The mixture A₂B in a three-dimensional trap, with Gaussian forces

Two bosons A of mass 4 and one particle B of mass 1 move in ℝ³, each with p²/2m + ½mx² (ħ = ω = 1). A pair at distance r has V = exp(−r²) for AA and V = −exp(−r²) for AB. E is the ground-state energy.

Bounds, including those on the pairs' levels, are rounded outwards (lower ones down, upper ones up). The gap and percentages come from the printed numbers.

The total mass is 8 + 1 = 9. Post's identity makes H − 3/2 a sum of pair terms ½wp² + ½kr² + V, with k = mm′/9 and w = (m + m′)²/(9mm′). Bazley's projection certifies their levels.
pair | number | k | w | √(wk) | first order | level ≥
AA | 1 | 16/9 | 4/9 | 0.88889 | 1.3333 + 0.5443 | 1.8458
AB | 2 | 4/9 | 25/36 | 0.55556 | 0.8333 − 0.2963 | 0.4906
So E ≥ 1.5 + 1.8458 + 2 × 0.4906 = 4.3270.

The internal kinetic energy of A₂ can be reshared, since any normalized mix of pᵢ − P/N, pⱼ − P′/N′ and two species' relative momentum is conjugate to r, with P and P′ their total momenta. A share s from N bosons of total mass M gives like pairs w = 4s/M, and n unlike pairs √w = Σ√(s(N − 1)²/Mn) + √((M + M′)²/9MM′n). A gives 0.74 (was 8/9) to AA and 0.26 (was 1/9) to AB (0.18 s to optimize).
pair | w, rounded down | √(wk) | first order | level ≥
AA | 0.74 × 1/2 ≥ 0.37000 | 0.81104 | 1.2166 + 0.5691 | 1.7518
AB | [√(0.26 × 1/16) + √(9/16)]² ≥ 0.76996 | 0.5850 | 0.8775 − 0.2837 | 0.5506
Now E ≥ 1.5 + 1.7518 + 2 × 0.5506 = 4.3530.

From above take exp(−½Σar²), with a = 1.5 for AA and 0.6 for AB. A pair has ⟨r²⟩ = (3/2)R and ⟨exp(−r²)⟩ = (1 + R)^(−3/2), where R is its resistance in a network of conductances a. Modes within A have stiffness 2 × 1.5 + 1 × 0.6 = 3.6. Energies are rounded up.
pair | R | (3/4)a(1/m + 1/m′) | (3/4)kR | ⟨V⟩ | all such pairs
AA | 2/3.6 ≈ 0.55556 | 0.56250 | 0.74075 | 0.51544 | 1.81869
AB | (1/2)/3.6 + 1/1.200 ≈ 0.97222 | 0.56250 | 0.32408 | −0.36104 | 1.05108
With the centre of mass, E ≤ 4.3698.

So 4.3530 ≤ E ≤ 4.3698. The gap 0.0168 is 1.4% of the trial state's Σ|⟨V⟩| = 1.24, and resharing closed 61% of Post's. Gaussians of the unrounded widths overshoot the reshared levels by totals of 0.0039 for AA and 0.0128 for AB, leaving 0.0001 for the trial state's extra kinetic energy and rounding. Attraction wins, as E is below the free 4.5.

Changing only AB gives:
V for AB | A's share to AB | Post | reshared | upper
exp(−r²) | 0.1 | 5.517 | 5.517 | 5.545
−0.5 exp(−r²) | 0.21 | 4.692 | 4.703 | 4.712
−2 exp(−r²) | 0.39 | 3.465 | 3.545 | 3.581